Is there a gap in a qutrit chain with the moves 01 ↔ 12, 02 ↔ 11 and 20 ↔ 21?

Each site of an infinite chain has the states |0⟩, |1⟩, |2⟩, and H = Σhᵢ, where hᵢ acts on 2 consecutive sites as P₁ + P₂ + P₃ + (1/2)P₄, with orthogonal projectors on
P₁: |01⟩ − |12⟩
P₂: |02⟩ − 2|11⟩
P₃: |20⟩ − |21⟩
P₄: the span of |10⟩, |22⟩
Bound Δ, the infimum of the positive spectrum over all finite defects and domain walls between zero-energy states.

All bounds are rounded outwards (lower ones down, upper ones up). The percentage width comes from the printed bounds, as does the percentage after “at least”, which is rounded down.

Up to period 3, the repeating pattern on which no term acts is 0.

Upper bounds. H maps a finite defect in such patterns only to other shapes and positions of it, and any positive level among these is at least Δ. A search of hundreds of defects for low levels gave this example:
- …000 1 000… reaches more than 1000 shapes. Keeping 3, 10, 40, 200, 1000 of them, always adding the narrowest neighbour (widths up to 3, 4, 5, 6, 7), and minimizing ⟨H²⟩/⟨H⟩, which ignores zero modes, gives Δ ≤ 0.776, 0.299, 0.2816, 0.28019, 0.28014.

On 3 sites, h₁+h₂ splits the strings on which it acts into connected classes:
001 012 122: [[1,−1,0], [−1,2,−1], [0,−1,2]]/2, characteristic polynomial 8x³ − 20x² + 12x − 1, eigenvalues 0.0990, 0.777, 1.62
002 010 011 120 121: [[2,0,−4,0,0], [0,10,0,−5,0], [−4,0,13,0,−5], [0,−5,0,10,−5], [0,0,−5,−5,10]]/10, characteristic polynomial 80x⁵ − 360x⁴ + 548x³ − 320x² + 57x − 1, eigenvalues 0.0196, 0.272, 0.835, 1.47, …
020 021 102 110 111: [[7,−5,0,−4,0], [−5,7,0,0,−4], [0,0,7,0,−4], [−4,0,0,13,0], [0,−4,−4,0,16]]/10, characteristic polynomial 500x⁵ − 2500x⁴ + 4455x³ − 3365x² + 970x − 54, eigenvalues 0.0720, 0.544, 0.942, 1.54, …
022 101 112: [[7,0,−4], [0,10,−5], [−4,−5,13]]/10, characteristic polynomial 40x³ − 120x² + 100x − 23, eigenvalues 0.385, 0.842, 1.77
100: 1/2
200 210: [[1,−1], [−1,2]]/2, characteristic polynomial 4x² − 6x + 1, eigenvalues (3 − √5)/4, (3 + √5)/4
201 202 211 212: [[10,0,−5,−5], [0,7,−4,−5], [−5,−4,13,0], [−5,−5,0,10]]/10, characteristic polynomial 40x⁴ − 160x³ + 200x² − 80x + 1, eigenvalues 0.0129, 0.840, 1.16, 1.99
220 221: [[2,−1], [−1,2]]/2, eigenvalues 1/2, 3/2
222: 1

A short certificate, checked exactly, is M = 0.43{h₁,h₂} + 0.4{h₂,h₃} + 0.17{h₃,h₄} + 0.6{h₁,h₃} + 0.4{h₂,h₄} + {h₁,h₄} + ΣᵢΣ_P aᵢ(P) g(P) Pᵢ ≥ 0, where h = Σg(P) P:
projector | g | a₁, a₂, a₃, a₄ | g − Σa
P₁ | 1 | 0.08, 0.35, 0.4, 0.03 | 0.14
P₂ | 1 | 0.05, 0.45, 0.25, 0.11 | 0.14
P₃ | 1 | 0.38, 0.4, 0.04, 0.04 | 0.14
P₄ | 1/2 | 0.01, 0.13, 0.2, 0.02 | 0.14
The anticommutators have total weight 1 at each distance up to 3, as in H², and farther terms commute and have products ≥ 0. So the translates of M add up to at most H² − 0.14H, and Δ ≥ 0.14.

Lower bounds. Let εₘ be the least nonzero level of m consecutive terms with open ends. Terms more than 1 apart commute, so their products are ≥ 0, and ‖h‖ ≤ 1. Squaring the block and adding its translates, as Knabe did, then gives Δ ≥ (mεₘ − 1)/(m − 1), which no length below makes positive. More flexibly, a semidefinite program makes Σᵢⱼhᵢhⱼ/(m − |i − j|) − γΣhᵢ/m + Y⊗1 − 1⊗Y ≥ 0 on the block, where Y acts on the excited states of m − 1 terms, within each class of strings that they connect. Over all translates Y cancels and only distant products are missing, so H² ≥ γH and Δ ≥ γ.
m | largest matrix | εₘ ≥ | in the class of | unknowns in Y | γ | seconds
2 | 5 | 0.0129 | 201 | 5 | fails (≈ −0.75) | 0.02
3 | 15 | 0.0394 | 0002 | 60 | 0.227 | 0.1
4 | 45 | 0.0421 | 00002 | 413 | 0.2763 | 0.3
5 | 135 | 0.0423 | 000002 | 3358 | 0.27976 | 8

What mattered at m = 4. Each version of that inequality is limited by a worst block state (uncertified), whose products at distance 0, 1, … add up to about the best γ, in units of its energy. With Y = 0 it has 1, 17, 51, 31% of its energy on successive terms, whereas Y forces equal shares.
version | % of its energy in the leading parts of h | products by distance | γ
Y = 0 | P₁: 64, P₂: 22, P₃: 7, P₄: 7 | 0.965, −1.298, 0.115, 0.005 | none
no products beyond distance 1 | P₄: 57, P₃: 18, P₂: 16, P₁: 9 | 0.717, −0.600 | 0.116
full | P₄: 60, P₃: 20, P₂: 14, P₁: 6 | 0.701, −0.557, 0.113, 0.019 | 0.2763

So 0.27976 ≤ Δ ≤ 0.28014, a width of 0.14% of the upper bound. The level ε₅ ≤ 0.0424, with <1, 3, 19, 49, 29% of its energy on successive terms, lies at least 84% below Δ: the ends put it inside the bulk gap.